Pair binding on an eight-site piece of the square lattice in the repulsive Hubbard model, over a range of U

The sites, with one orbital each, lie on a square grid:

 1   2   3   4
     5   6
     7   8

The nine nearest-neighbour bonds are 1–2–3–4, 5–6, 7–8, 2–5, 3–6, 5–7 and 6–8. The Hamiltonian is H = −t Σ hᵢⱼ + U Σ nᵢ↑nᵢ↓, where hᵢⱼ = Σσ (c†ᵢσ cⱼσ + h.c.) hops along a bond. Here t = 1, so energies are in units of t.

E(N) is the lowest energy of this finite model with N electrons, and Δ = E(8) + E(6) − 2E(7) is negative when a pair binds. What is its sign throughout 1.5 ≤ U ≤ 6?

Lower bounds are rounded down, intervals where Δ's sign is proved are rounded inwards, and those that contain a change of sign outwards. Percentages come from the printed intervals.

The one-electron levels are ±2.532, ±1.347, ±0.879 and 0 (twice), so seven free electrons leave an open shell, with one in the two orbitals at 0. Values on a grid prove nothing in between, but each E is a minimum of functions linear in U, and so is concave. It therefore lies above the chord through any two lower bounds, between their points, and below the straight line ⟨H(U)⟩ of any one trial state, whose slope is that state's number of doubly occupied sites. The lower bounds below come from verified Cholesky factorizations (the numbers of multiplets are 3136 for N = 6, 3920 for N = 7 and 4900 for N = 8; 85 s in all), and the lines from the lowest state at each point, rounded upwards.

U | E(6) ≥ | line above E(6) | E(7) ≥ | line above E(7) | E(8) ≥ | line above E(8)
1.5 | −8.0490 | −9.2584 + 0.8064U | −7.5904 | −9.205 + 1.0765U | −7.1528 | −9.1516 + 1.3326U
2 | −7.6710 | −9.0858 + 0.7075U | −7.0844 | −8.9825 + 0.9491U | −6.5238 | −8.8946 + 1.1855U
2.5 | −7.3398 | −8.8885 + 0.6196U | −6.6395 | −8.7202 + 0.8324U | −5.9653 | −8.5911 + 1.0504U
3 | −7.0497 | −8.6768 + 0.5424U | −6.2501 | −8.4321 + 0.7274U | −5.4713 | −8.2549 + 0.928U
3.3 | −6.8933 | −8.5463 + 0.501U | −6.0406 | −8.2525 + 0.6703U | −5.2031 | −8.0434 + 0.8607U
3.5 | −6.7957 | −8.4589 + 0.4753U | −5.9101 | −8.1314 + 0.6347U | −5.0353 | −7.8999 + 0.8186U
3.8 | −6.6586 | −8.3281 + 0.4394U | −5.7273 | −7.9497 + 0.5849U | −4.7987 | −7.6831 + 0.7591U
4 | −6.5729 | −8.2415 + 0.4172U | −5.6134 | −7.8294 + 0.5541U | −4.6507 | −7.5384 + 0.722U
4.2 | −6.4916 | −8.1558 + 0.3963U | −5.5056 | −7.7102 + 0.525U | −4.5098 | −7.3943 + 0.6869U
4.5 | −6.3772 | −8.0292 + 0.3672U | −5.3542 | −7.5346 + 0.4846U | −4.3113 | −7.1804 + 0.6377U
5 | −6.2046 | −7.8254 + 0.3242U | −5.1272 | −7.2529 + 0.4252U | −4.0112 | −6.8333 + 0.5645U
6 | −5.9165 | −7.4497 + 0.2556U | −4.7514 | −6.7403 + 0.3316U | −3.5085 | −6.1884 + 0.4467U

The lines above E(7) from U = 5 and 6 meet at U ≈ 5.4765, at a height of −4.9243. The rival chord, under the mean of E(6) and E(8), is at −4.9195 there and clears both ends too, so Δ > 0 on that whole interval. Between U = 2.5 and 2, the chord under E(7) minus the line −8.7398 + 0.835U above the mean of E(6) and E(8) goes from 0.0128 to −0.0146, which gives Δ < 0 from 2.5 down to 2.27. Between U = 4 and 3.8, the chord under the mean of E(6) and E(8) minus the line −7.8294 + 0.5541U above E(7) goes from 0.0012 to −0.00483, which gives Δ > 0 from 4 down to 3.97. The points were chosen one at a time, each near the middle of a long stretch that was still open. Using every interval's chords and the lines from its two ends, they decide this much:

point added | proved | share of the range left open
1.5 and 6 | Δ < 0 on (1.5, 1.52); Δ > 0 on (5.88, 6) | 97%
4 | Δ < 0 on (1.5, 1.53); Δ > 0 on (4, 4.01) and (5.68, 6) | 92%
3 | Δ < 0 on (1.5, 1.55) and (2.94, 3.1); Δ > 0 on (3.99, 4.01) and (5.68, 6) | 88%
5 | Δ < 0 on (1.5, 1.55) and (2.94, 3.1); Δ > 0 on (3.99, 4.02) and (4.76, 6) | 67%
2 | Δ < 0 on (1.5, 1.68), (1.81, 2.11) and (2.9, 3.1); Δ > 0 on (3.99, 4.02) and (4.76, 6) | 57%
3.5 | Δ < 0 on (1.5, 1.68), (1.81, 2.11), (2.9, 3.18) and (3.35, 3.59); Δ > 0 on (3.98, 4.02) and (4.76, 6) | 49%
2.5 | Δ < 0 on (1.5, 1.68), (1.81, 2.22), (2.27, 2.72), (2.77, 3.18) and (3.35, 3.59); Δ > 0 on (3.98, 4.02) and (4.76, 6) | 34%
4.5 | Δ < 0 on (1.5, 1.68), (1.81, 2.22), (2.27, 2.72), (2.77, 3.18) and (3.35, 3.59); Δ > 0 on (3.98, 4.06) and (4.31, 6) | 23%
3.8 | Δ < 0 on (1.5, 1.68), (1.81, 2.22), (2.27, 2.72), (2.77, 3.18), (3.35, 3.63) and (3.69, 3.83); Δ > 0 on (3.97, 4.06) and (4.31, 6) | 19%
4.2 | Δ < 0 on (1.5, 1.68), (1.81, 2.22), (2.27, 2.72), (2.77, 3.18), (3.35, 3.63) and (3.69, 3.83); Δ > 0 on (3.97, 6) | 13%
3.3 | Δ < 0 on (1.5, 1.68), (1.81, 2.22), (2.27, 2.72), (2.77, 3.63) and (3.69, 3.83); Δ > 0 on (3.97, 6) | 9.6%

Δ changes sign somewhere in 3.83 ≤ U ≤ 3.97. Repulsion alone thus binds a pair here: at U = 2.5, two copies of the cluster gain at least 0.0256 (in units of t) by holding 6 and 8 electrons instead of 7 each.